Jaynes–Cummings–Hubbard model on the maple-leaf lattice at filling 1

Each site of the infinite maple-leaf lattice (the 3.3.3.3.6 tiling, whose bonds form disjoint hexagons, disjoint triangles and dimers) holds any number of photons a, and one two-level atom with lowering operator σ, so that n = a†a + σ†σ counts excitations. A site has 2 hexagon bonds, 2 triangle bonds and 1 dimer bond.
H = −Σ_hexagon K_ij − ½ Σ_triangle K_ij − 2 Σ_dimer K_ij + Σ u_i, with K_ij = a_i†a_j + h.c. and u = −40(a†σ + σ†a).
Bound e, the lowest energy per site at mean density ⟨n⟩ = 1.

Bounds and percentage ranges are rounded outwards (lower ends down, upper ends up). Gaps and other percentages come from the printed numbers.

Anderson's bound writes H as a sum of overlapping cluster Hamiltonians h, each at least its lowest level. A chemical potential handles the density: replacing u by v = u + 24n shifts e by 24. Each h conserves N = Σ n, so small N can be diagonalized (levels at or near the minimum are rounded down, to certified floors). For the tail of large N, h is bounded by a sum of one-site floors, since ±K_ij ≤ n_i + n_j, and a tangent to the lower polariton, −40√n, gives u ≥ −30 − (40/3)n.
A hexagon bond has h = −K₁₂ + 0.2(v₁ + v₂). On |σ, σ⟩, |a, σ⟩, |a, a⟩, |aσ, 0⟩, |a², 0⟩ (symmetrized) it is [9.6, −8√2, 0, 0, 0; −8√2, 9.6, −8√2, −1, 0; 0, −8√2, 9.6, 0, −2; 0, −1, 0, 9.6, −8√2; 0, 0, −2, −8√2, 9.6]. For N = 0…4 the lowest levels are 0, −3.716, −6.6979, −6.56, −5.859. For whole n the floor is (17/15)n − 6 ≥ 1.1n − 6 on each end, so h ≥ 1.1N − 12, which is at least −6.5 from N = 5 on.
A triangle bond has 1/2 times the h of a hexagon bond.
A dimer bond has 2 times the h of a hexagon bond.
So e ≥ −24 − 6.6979 − 3.349 + 1/2 × (−13.3958) ≥ −40.745.

Trial states bound e from above. The best Gutzwiller product of one-site states that was found has n = 1. On-site energy −40 and hopping 0 give e ≤ −40.000. Products of clusters of 2 sites, holding all the dimer bonds, give −40.123. Those of 4 sites, holding 1/4 of the hexagon bonds, 1/4 of the triangle bonds and all the dimer bonds, give −40.148. A pair gas starts from n = 1 everywhere, each site in its lowest state, with energy −40. Exciting a bond to the normalized first-order correction to its two sites costs Δ = 400/17, with matrix element τ = 1.213, 0.6063 and 2.425 on hexagon, triangle and dimer bonds. Let ψ be the square root of a distribution that excites disjoint bonds with weight y² each, y = 0.05, 0.025 and 0.1. As ψ ≥ 0 and no off-diagonal element of H is positive, other hops can be dropped, and a bond that is excited with probability w adds at most w(Δ − 2τ/y). The monomer–dimer recursion gives w ≥ 0.002427, 0.0006057 and 0.009781. With 1, 1 and 1/2 bonds per site that adds at most −0.197, so e ≤ −40.197.

In the table, a cluster's bonds first have equal weights within a class, each with its share of its ends. Then each u, n and bond gets its own weight. The chemical potential is optimized for every entry. Sectors up to the listed N (lower for a row's smaller clusters) are certified one by one, on symmetric states, which hold the lowest level by Perron–Frobenius. An asterisk means that the tail's floor is reached, so a higher N could do better. Gaps from the reweighted bounds to −40.197 are relative to T = 0.384, the size of the retained hopping energy in the pair gas.
clusters | sites | N ≤ | states in the largest sector | e ≥ (equal) | e ≥ (reweighted) | gap | seconds
bonds | 2, 2, 2 | 18 | 37 | −40.745 | −40.745 | 143% | 0.1
pairs of adjacent bonds of one class + dimer bonds | 3, 3, 2 | 16 | 529 | −40.616 | −40.582 | 100% | 2
triangles | 3, 3 | 8 | 258 | −40.505 | −40.472 | 72% | 0.4
two triangles on one bond | 4, 4 | 21 | 24808 | −40.416 | −40.365* | 44% | 14

For the two triangles on one bond, leaving the weights of n, of u or of the bonds unoptimized gives −40.407, −40.414 or −40.392. With all weights free, also making equivalent sites agree on every P(n) up to n = 4 gives −40.362. Thus −40.362 ≤ e ≤ −40.197, and the Gutzwiller bound is too high by 51% to 95% of T.

With the hopping scaled by s, using reweighted triangles:
s | e ≥ | Gutzwiller e ≤
1/4 | −40.026 | −40.000
1/2 | −40.109 | −40.000
3/4 | −40.255 | −40.000
5/4 | −40.763 | −40.000
3/2 | −41.128 | −40.106
2 | −42.065 | −40.857
As e is concave in s, the true hopping energy at s = 1 is at least (−41.128 + 40.197)/0.5 = −1.862 and at most (−40.197 + 40.026)/0.75 = −0.228.